Is there a gap in a qutrit chain with the moves 01 ↔ 20 and 21 ↔ 22?

Each site of an infinite chain has the states |0⟩, |1⟩, |2⟩, and H = Σhᵢ, where hᵢ acts on 2 consecutive sites as P₁ + P₂ + 2P₃, with orthogonal projectors on
P₁: |01⟩ + |20⟩
P₂: 2|21⟩ − 3|22⟩
P₃: |11⟩
Bound Δ, the infimum of the positive spectrum over all finite defects and domain walls between zero-energy states.

All bounds are rounded outwards (lower ones down, upper ones up). The percentage width comes from the printed bounds.

The moves conserve the count N(1) + N(2). Up to period 3, the repeating pattern on which no term acts is 0.

Upper bounds. H maps a finite defect in such patterns only to other shapes and positions of it, and any positive level among these is at least Δ. A search of hundreds of defects for low levels gave these examples:
- …000 1 000… and …000 2 000… form a closed class, which stays in place. On it 2H = [[1,1], [1,1]]. Here there is 1 zero mode, and the next level is 1.
- …000 11 000…, …000 201 000…, …000 22 000… and …000 21 000… form a closed class, which stays in place. On it 26H = [[65,13,0,0], [13,26,13,0], [0,13,31,−12], [0,0,−12,8]]. Here the lowest level is at most 0.0545033, a root of 52x⁴ − 260x³ + 385x² − 167x + 8.

On 3 sites, h₁+h₂ splits the strings on which it acts into connected classes:
001 020 (and 5 more with this spectrum): [[1,1], [1,1]]/2, eigenvalues 0, 1
011 201 210 220: [[65,13,0,0], [13,26,0,13], [0,0,8,−12], [0,13,−12,31]]/26, characteristic polynomial 52x⁴ − 260x³ + 385x² − 167x + 8, eigenvalues 0.0545, 0.650, 1.63, 2.67
110 (and 1 more with this spectrum): 2
111: 4
211 212 221 222: [[30,0,−6,0], [0,4,0,−6], [−6,0,13,−6], [0,−6,−6,18]]/13, characteristic polynomial 2197x⁴ − 10985x³ + 16900x² − 8112x + 648, eigenvalues 0.0990, 0.696, 1.73, 2.48

Lower bounds. Let εₘ be the least nonzero level of m consecutive terms with open ends. Terms more than 1 apart commute, so their products are ≥ 0, and ‖h‖ ≤ 2. Squaring the block and adding its translates, as Knabe did, then gives Δ ≥ (mεₘ − 2)/(m − 1), which no length below makes positive. More flexibly, a semidefinite program makes Σᵢⱼhᵢhⱼ/(m − |i − j|) − γΣhᵢ/m + Y⊗1 − 1⊗Y ≥ 0 on the block, where Y acts on the excited states of m − 1 terms, within each class of strings that they connect. Over all translates Y cancels and only distant products are missing, so H² ≥ γH and Δ ≥ γ.
m | largest matrix | εₘ ≥ | in the class of | unknowns in Y | γ | seconds
2 | 4 | 0.0545 | 011 | 3 | fails (≈ −0.75) | 0.01
3 | 8 | 0.0545 | 0011 | 29 | 0.0295 | 0.06
4 | 16 | 0.0545 | 00011 | 165 | 0.0545032 | 0.2
5 | 32 | 0.0545 | 000011 | – | not run | 0.05
6 | 64 | 0.0545 | 0000011 | – | not run | 0.1
7 | 128 | 0.0545 | 00000011 | – | not run | 0.3
8 | 256 | 0.0545 | 000000011 | – | not run | 0.8

What mattered at m = 4. Each version of that inequality is limited by a worst block state (uncertified), whose products at distance 0, 1, … add up to about the best γ, in units of its energy. With Y = 0 it has 20, 37, 31, 12% of its energy on successive terms (averaged over degenerate states), whereas Y forces equal shares.
version | % of its energy in the leading parts of h | products by distance | γ
Y = 0 | P₁: 74, P₃: 15, P₂: 11 | 1.152, −1.457, ≈0, ≈0 | none
no products beyond distance 1 | P₂: 59, P₁: 30, P₃: 11 | 1.1117, −1.0732 | 0.0384
full | P₁: 76, P₂: 13, P₃: 11 | 1.1150, −1.0605, ≈0, ≈0 | 0.0545032

So 0.0545032 ≤ Δ ≤ 0.0545033, a width of under 0.001% of the upper bound.